Moment hierarchy for the transverse-field Ising ferromagnet on a bond-depleted dice lattice, J = (−0.5, −0.6, −0.5, −1), h = 0.8

Spins 1/2 with Pauli matrices X, Y, Z sit on an infinite dice lattice with 1/3 of its bonds removed. Its 2D cell has six sites (A, B1, B2, C1, C2, D), and B1(−1,0) is B1 shifted by (−1,0) cells. Each cell's eight bonds form four symmetry classes:
class 1, J₁ = −0.5: A–B1, A–B2 (making three-site paths)
class 2, J₂ = −0.6: A–C1, A–C2 (making three-site paths)
class 3, J₃ = −0.5: A–B1(−1,0), A–B2(1,0) (making three-site paths)
class 4, J₄ = −1: C1–D, C2–D(1,1) (making three-site paths)
H = Σ J ZᵢZⱼ − h Σ Xᵢ counts each bond once, with h = 0.8. Bound the ground-state energy per site, e.

Bounds and proved ranges are rounded outwards (lower ends down, upper ends up). Gaps and percentages come from the printed numbers.

Let z₁, z₂, z₃, z₄ be the means of ⟨ZZ⟩ over each class and x(A), x(B), x(C), x(D) those of ⟨X⟩ over each letter's sites. Then e = −(1/6)z₁ − 0.2 z₂ − (1/6)z₃ − (1/3)z₄ − (2/15)x(A) − (4/15)x(B) − (4/15)x(C) − (2/15)x(D). Squares give a first bound. Products are symmetrized, so that anticommuting strings cancel, and a string outside H is bounded by ±1.
Call A site 0 and B1, B2, C1, C2, B1(−1,0), B2(1,0) sites 1 to 6, with T₁ = Z₀Z₁+Z₀Z₂, T₂ = Z₀Z₃+Z₀Z₄, T₃ = Z₀Z₅+Z₀Z₆ and T₄ = X₀. For V = −1.47 + 0.08 T₁ + 0.38 T₂ + 0.08 T₃ + T₄,
  0 ≤ V² = 2.1609 − 0.2352 T₁ − 1.1172 T₂ − 0.2352 T₃ − 2.94 T₄ + 0.0064 T₁² + 0.0608 T₁T₂ + 0.0128 T₁T₃ + 0.16 T₁T₄ + 0.1444 T₂² + 0.0608 T₂T₃ + 0.76 T₂T₄ + 0.0064 T₃² + 0.16 T₃T₄ + T₄².
On average T₁ = 2z₁, T₂ = 2z₂, T₃ = 2z₃, T₄ = x(A), T₁² ≤ 4, T₁T₂ ≤ 4, T₁T₃ ≤ 4, T₁T₄ = 0, T₂² ≤ 4, T₂T₃ ≤ 4, T₂T₄ = 0, T₃² ≤ 4, T₃T₄ = 0 and T₄² = 1, so −0.4704 z₁ − 2.2344 z₂ − 0.4704 z₃ − 2.94 x(A) ≥ −4.3273.
Call B1 site 0 and A, A(1,0) sites 1 to 2, with T₁ = Z₀Z₁, T₂ = Z₀Z₂ and T₃ = X₀. For V = −1.47 + 0.54 T₁ + 0.54 T₂ + T₃,
  0 ≤ V² = 2.1609 − 1.5876 T₁ − 1.5876 T₂ − 2.94 T₃ + 0.2916 T₁² + 0.5832 T₁T₂ + 1.08 T₁T₃ + 0.2916 T₂² + 1.08 T₂T₃ + T₃².
On average T₁ = z₁, T₂ = z₃, T₃ = x(B), T₁² = 1, T₁T₂ ≤ 1, T₁T₃ = 0, T₂² = 1, T₂T₃ = 0 and T₃² = 1, so −1.5876 z₁ − 1.5876 z₃ − 2.94 x(B) ≥ −4.3273.
Call C1 site 0 and A, D sites 1 to 2, with T₁ = Z₀Z₁, T₂ = Z₀Z₂ and T₃ = X₀. For V = −1.47 + 0.36 T₁ + 0.72 T₂ + T₃,
  0 ≤ V² = 2.1609 − 1.0584 T₁ − 2.1168 T₂ − 2.94 T₃ + 0.1296 T₁² + 0.5184 T₁T₂ + 0.72 T₁T₃ + 0.5184 T₂² + 1.44 T₂T₃ + T₃².
On average T₁ = z₂, T₂ = z₄, T₃ = x(C), T₁² = 1, T₁T₂ ≤ 1, T₁T₃ = 0, T₂² = 1, T₂T₃ = 0 and T₃² = 1, so −1.0584 z₂ − 2.1168 z₄ − 2.94 x(C) ≥ −4.3273.
Call D site 0 and C1, C2(−1,−1) sites 1 to 2, with T₁ = Z₀Z₁+Z₀Z₂ and T₂ = X₀. For V = −1.47 + 0.54 T₁ + T₂,
  0 ≤ V² = 2.1609 − 1.5876 T₁ − 2.94 T₂ + 0.2916 T₁² + 1.08 T₁T₂ + T₂².
On average T₁ = 2z₄, T₂ = x(D), T₁² ≤ 4, T₁T₂ = 0 and T₂² = 1, so −3.1752 z₄ − 2.94 x(D) ≥ −4.3273.
Multiplying by 0.04535, 0.0907, 0.0907 and 0.04451 and adding gives e ≥ −1.17383 + R, with the remainder R = −0.00134 z₁ − 0.00268 z₂ − 0.00134 z₃ − 0.00002 z₄ − 0.000005 x(A) − 0.000009 x(B) − 0.000009 x(C) − 0.00248 x(D) (rounded away from zero). Since z₁ ≤ 1, z₂ ≤ 1, z₃ ≤ 1, z₄ ≤ 1, x(A) ≤ 1, x(B) ≤ 1, x(C) ≤ 1 and x(D) ≤ 1, R ≥ −0.00789. So e ≥ −1.1818.

Any state bounds e from above. These repeat a unit along the given cell vectors, perhaps with commuting or disjoint gates on top, so that interval arithmetic can evaluate them on the infinite lattice.
optimized unit | repeated by | e ≤
six unentangled spins | (1,0) (0,1) | −1.0717
six spins with 8 commuting gates exp(−iθSᶻSᶻ), one a bond, in local axes | (1,0) (0,1) | −1.0770
one 13-site and one 11-site cluster | (3,1) (1,−1) | −1.0771
two 12-site clusters joined by four 4-site gates | (2,0) (1,−2) | −1.0778

The matrix ⟨P†Q⟩ over any list of operators is positive semidefinite in every state. A ground state averaged over symmetries keeps its energy, so entries can be equated under translations and 2 point operations, and many vanish or coincide by spin symmetries and time reversal. Optimizing over the remaining entries, or moments, is a semidefinite program, whose dual certificate is verified in interval arithmetic. Lists are centred on A, B1, C1 and D, with 1 included, and reach is the sum of an operator's sites' distances from the centre, in bonds. For example, with A, B1, C1, B1(−1,0) as sites 0 to 3, the matrix's real part includes
P \ Q | Z₀ | Z₁ | Z₂ | Z₃ | iY₀
Z₀ | 1 | z₁ | z₂ | z₃ | x(A)
Z₁ | z₁ | 1 | ⟨Z₁Z₂⟩ | ⟨Z₁Z₃⟩ | 0
Z₂ | z₂ | ⟨Z₁Z₂⟩ | 1 | ⟨Z₂Z₃⟩ | 0
Z₃ | z₃ | ⟨Z₁Z₃⟩ | ⟨Z₂Z₃⟩ | 1 | 0
iY₀ | x(A) | 0 | 0 | 0 | 1

rung | operators added (how many at each centre) | moments | e ≥ | relative gap to −1.0778 | seconds
1 | X, Y, Z to reach 1 (21+9+9+9); H's own bond strings to reach 1 (6+2+2+2) | 72 | −1.1194 | 3.9% | <0.1
2 | X, Y, Z to reach 3 (63+54+39+45); H's own bond strings to reach 5 (22+20+14+14) | 646 | −1.0988 | 1.9% | 0.4
3 | other Pauli strings on bonds to reach 1 (48+16+16+16) | 1202 | −1.0838 | 0.56% | 1
4 | X, Y, Z to reach 5 (153+120+111+117); H's own bond strings to reach 7 (32+32+28+24); other Pauli strings on bonds to reach 3 (96+96+64+32) | 4170 | −1.0808 | 0.28% | 26

Starting from rung 3's −1.0838, each group of operators is either dropped or extended by one shell, and the extensions' gains were used to choose rung 4:
operators | e ≥ if dropped | next reach (how many) | moments | e ≥ if extended
X, Y, Z | −1.0966 | 4 (87+90+81+63) | 1783 | −1.0828
H's own bond strings | −1.0843 | 7 (32+32+28+24) | 1501 | −1.0835
other Pauli strings on bonds | −1.0988 | 3 (96+96+64+32) | 2168 | −1.0815
Dropping other Pauli strings on bonds costs most, 0.015 or 250% of that rung's gap. Of the extensions that were run, that of other Pauli strings on bonds gains most, 0.0023 or 38% of that rung's gap.

Rung 4 raises the −1.1818 worked out above to −1.0808, with a separate certificate that isn't printed. So −1.0808 ≤ e ≤ −1.0778, which is 0.0061 to 0.0091 below the unentangled state's −1.0717. Quantum Monte Carlo on 960 sites at temperature 1/10 gives an uncertified −1.0777 ± 0.0002, which is 0.0001 above the upper bound, but within its error of it. Minimizing and maximizing a mean under rung 3 and e ≤ −1.0778 bounds it too.
symmetry-averaged mean | rung 4, uncertified | best trial state | proved range
z₁ | 0.709 | 0.721 | 0.563 to 0.815
z₂ | 0.790 | 0.802 | 0.659 to 0.879
z₃ | 0.709 | 0.721 | not run
z₄ | 0.775 | 0.780 | not run
x(A) | 0.353 | 0.325 | not run
x(B) | 0.663 | 0.652 | not run
x(C) | 0.525 | 0.514 | not run
x(D) | 0.481 | 0.470 | 0.307 to 0.650
ZZ on A–D (2 steps) | 0.797 | not run | 0.627 to 0.906
ZZ on A–A(1,0) (2 steps) | 0.862 | not run | 0.665 to 0.959
ZZ on A–C1(1,0) (3 steps) | 0.770 | not run | 0.553 to 0.880
ZZ on A–C1(−1,0) (3 steps) | 0.770 | not run | not run
ZZ on A–D(1,0) (4 steps) | 0.782 | not run | not run

At other values of h, rung 3 and a state with commuting gates, its repeating unit and angles chosen afresh for each row, give these bounds, beside some of the rung's uncertified means:
h | e ≥ | e ≤ | relative gap | x(A) | x(B) | x(C) | x(D) | ZZ on A–D
0.2 | −0.8802 | −0.8801 | 0.011% | 0.06 | 0.20 | 0.13 | 0.10 | 0.99
0.4 | −0.9207 | −0.9202 | 0.054% | 0.14 | 0.38 | 0.25 | 0.21 | 0.97
0.6 | −0.9884 | −0.9861 | 0.23% | 0.24 | 0.54 | 0.39 | 0.35 | 0.90
1 | −1.2059 | −1.1927 | 1.1% | 0.52 | 0.78 | 0.67 | 0.63 | 0.62
1.2 | −1.3533 | −1.3340 | 1.4% | 0.68 | 0.87 | 0.79 | 0.76 | 0.41
1.6 | −1.7025 | −1.6932 | 0.55% | 0.89 | 0.96 | 0.92 | 0.89 | 0.14